Casimir bounds for a Heisenberg magnet in a field on an infinite decorated chain of three sites per cell

Site i has spin sᵢ and spin vector Sᵢ (ħ = 1). H is the sum of h over all shifts of the site numbers by multiples of 3. Enclose the ground-state energy per cell, e₀, for
  (a) h = S₁·S₃ + 2S₁·S₄ + S₂·S₃ + S₂·S₄ − (5/2)(S₁ᶻ + S₂ᶻ + S₃ᶻ), with all spins 1/2
  (b) h = S₁·S₃ + 4S₁·S₄ + S₂·S₃ + S₂·S₄ − 3(S₁ᶻ + S₂ᶻ + S₃ᶻ), with spin 1/2 on sites 1 and 3; 5/2 on site 2

Bounds are rounded outwards (lower ones down, upper ones up). Percentages come from the rounded numbers as printed.

(a) Giving each term its own lowest eigenvalue, e₀ ≥ −15/2. Larger blocks can do better, and the addition of angular momenta solves some of them. Translates of a term count as the same term.

If the spins of two groups of sites add up to p ≥ q, the scalar product of their spin vectors is at least −q(p + 1). Two groups of sites whose spins add up to p and q have, at total spin S, a scalar product of at least [S(S+1) − p(p+1) − q(q+1)]/2. When a block's field μ equals one of its allowed values of S, S(S+1)/2 − μS is least there. Allowing single bonds to take shares of the field, write h as the sum of the left sides in
  (1/2)(−S₂ᶻ) ≥ −1/4
  (1/2)(−S₃ᶻ) ≥ −1/4
  (7/4)S₄·S₁ ≥ −(7/4)·(1/2)·(3/2) = −21/16
  (1/4)[S₄·S₁ − (S₁ + S₄)ᶻ] ≥ (1/4)[(2 − 2·(3/4))/2 − 1] = −3/16
  S₄·S₂ − (S₂ + S₄)ᶻ ≥ (2 − 2·(3/4))/2 − 1 = −3/4
  S₁·S₃ − (S₁ + S₃)ᶻ ≥ −3/4
  S₂·S₃ − (S₂ + S₃)ᶻ ≥ −3/4
The shared terms add up: −1/2 − 1 − 1 = −5/2 for S₂ᶻ, S₃ᶻ; 7/4 + 1/4 = 2 for S₁·S₄; −(1/4)·2 − 1 − 1 = −5/2 for S₁ᶻ. So e₀ ≥ −17/4 = −4.25.

Allowing stars (a site with some of its neighbours), write h as the sum of the left sides in
  (1/2)[S₄·S₁ − (S₁ + S₄)ᶻ] ≥ (1/2)[(2 − 2·(3/4))/2 − 1] = −3/8
  S₂·S₃ − (S₂ + S₃)ᶻ ≥ −3/4
  (3/4)S₄·(S₁ + S₇) ≥ −(3/4)·(1/2)·2 = −3/4
  S₄·(S₂ + S₆) − (3/2)(S₂ + S₄ + S₆)ᶻ ≥ (15/4 − 3/4 − 2)/2 − 9/4 = −7/4
Here 1/2 + (3/4)·2 = 2 for S₁·S₄; −(1/2)·2 − 1·(3/2) = −5/2 for S₁ᶻ; −1 − 1·(3/2) = −5/2 for S₂ᶻ, S₃ᶻ. So e₀ ≥ −29/8 = −3.625. Allowing bipartite blocks (two groups with every bond between them) gains nothing.

For an upper bound, take the state, repeated every six sites, with
  S₇ and S₄ + S₅ + S₉ (spin 3/2) coupled to spin 1 up, with scalar product −5/4 and ⟨S₄ᶻ⟩ = ⟨S₅ᶻ⟩ = ⟨S₉ᶻ⟩ = 5/12, ⟨S₇ᶻ⟩ = −1/4
  S₂ᶻ = S₆ᶻ = 1/2
In a group of sites at its largest spin p, Sᵢ acts as sᵢ/p times the group's spin, and an inner bond gives sᵢsⱼ. The moments follow from a rule: if spins p and q are coupled to total spin S with Sᶻ = S, the first has the mean z component [S(S+1) + p(p+1) − q(q+1)]/(2S + 2). A bond between separate factors of the state gives ⟨Sᵢᶻ⟩⟨Sⱼᶻ⟩. Two cells give e₀ ≤ [−5/12 + 2·(−1/4)·(5/12) + (1/2)·(5/12) + (1/2)·(5/12) + (5/12)·(1/2) + 2·(−5/12) + (5/12)·(1/2) − 5/12 − (5/2)·2]/2 = −145/48 ≤ −3.0208.

Hence −3.625 ≤ e₀ ≤ −3.0208, a gap of 20% of the trial energy's depth below the spectrum's mean (at 0). A ring of 12 sites gives −3.361 (uncertified).

(b) Term by term, e₀ ≥ −71/4.

Allowing single bonds to take shares of the field, write h as the sum of the left sides in
  (7/2)S₄·S₁ ≥ −(7/2)·(1/2)·(3/2) = −21/8
  (1/2)[S₄·S₁ − (S₁ + S₄)ᶻ] ≥ −3/8
  (2/3)S₄·S₂ ≥ −(2/3)·(1/2)·(7/2) = −7/6
  (1/3)[S₄·S₂ − 3(S₂ + S₄)ᶻ] ≥ (1/3)[(12 − 3/4 − 35/4)/2 − 9] = −31/12
  S₁·S₃ − (S₁ + S₃)ᶻ ≥ −3/4
  (1/3)S₂·S₃ ≥ −(1/3)·(1/2)·(7/2) = −7/12
  (2/3)[S₂·S₃ − 3(S₂ + S₃)ᶻ] ≥ (2/3)[(12 − 35/4 − 3/4)/2 − 9] = −31/6
Here 7/2 + 1/2 = 4 for S₁·S₄; −(1/2)·2 − (1/3)·3 − 1 = −3 for S₁ᶻ; 2/3 + 1/3 = 1 for S₂·S₄; −(1/3)·3 − (2/3)·3 = −3 for S₂ᶻ; −1 − (2/3)·3 = −3 for S₃ᶻ; 1/3 + 2/3 = 1 for S₂·S₃. So e₀ ≥ −53/4 = −13.25.

Allowing stars, write h as the sum of the left sides in
  S₄·(S₁ + S₇) ≥ −(1/2)·2 = −1
  S₄·(S₁ + S₆ + S₇) ≥ −(1/2)·(5/2) = −5/4
  (1/2)[S₂·(S₃ + S₄) − (5/2)(S₂ + S₃ + S₄)ᶻ] ≥ (1/2)[(35/4 − 35/4 − 2)/2 − 25/4] = −29/8
  (1/2)[S₂·(S₃ + S₄) − (7/2)(S₂ + S₃ + S₄)ᶻ] ≥ (1/2)[(63/4 − 35/4 − 2)/2 − 49/4] = −39/8
Here 1·2 + 1·2 = 4 for S₁·S₄; 1/2 + 1/2 = 1 for S₂·S₃, S₂·S₄; −(1/2)·(5/2) − (1/2)·(7/2) = −3 for S₂ᶻ, S₃ᶻ, S₁ᶻ. So e₀ ≥ −43/4 = −10.75. Allowing bipartite blocks gains nothing.

For an upper bound, take the state, repeated every six sites, with
  the singlet S₁·S₄ = −3/4
  S₂ᶻ = S₅ᶻ = 5/2, S₃ᶻ = S₆ᶻ = 1/2
Two cells give e₀ ≤ [4·(−3/4) + (5/2)·(1/2) + (5/2)·(1/2) − 3·6]/2 = −37/4 = −9.25.

Hence −10.75 ≤ e₀ ≤ −9.25, a gap of 16% of the trial energy's depth below the spectrum's mean (at 0).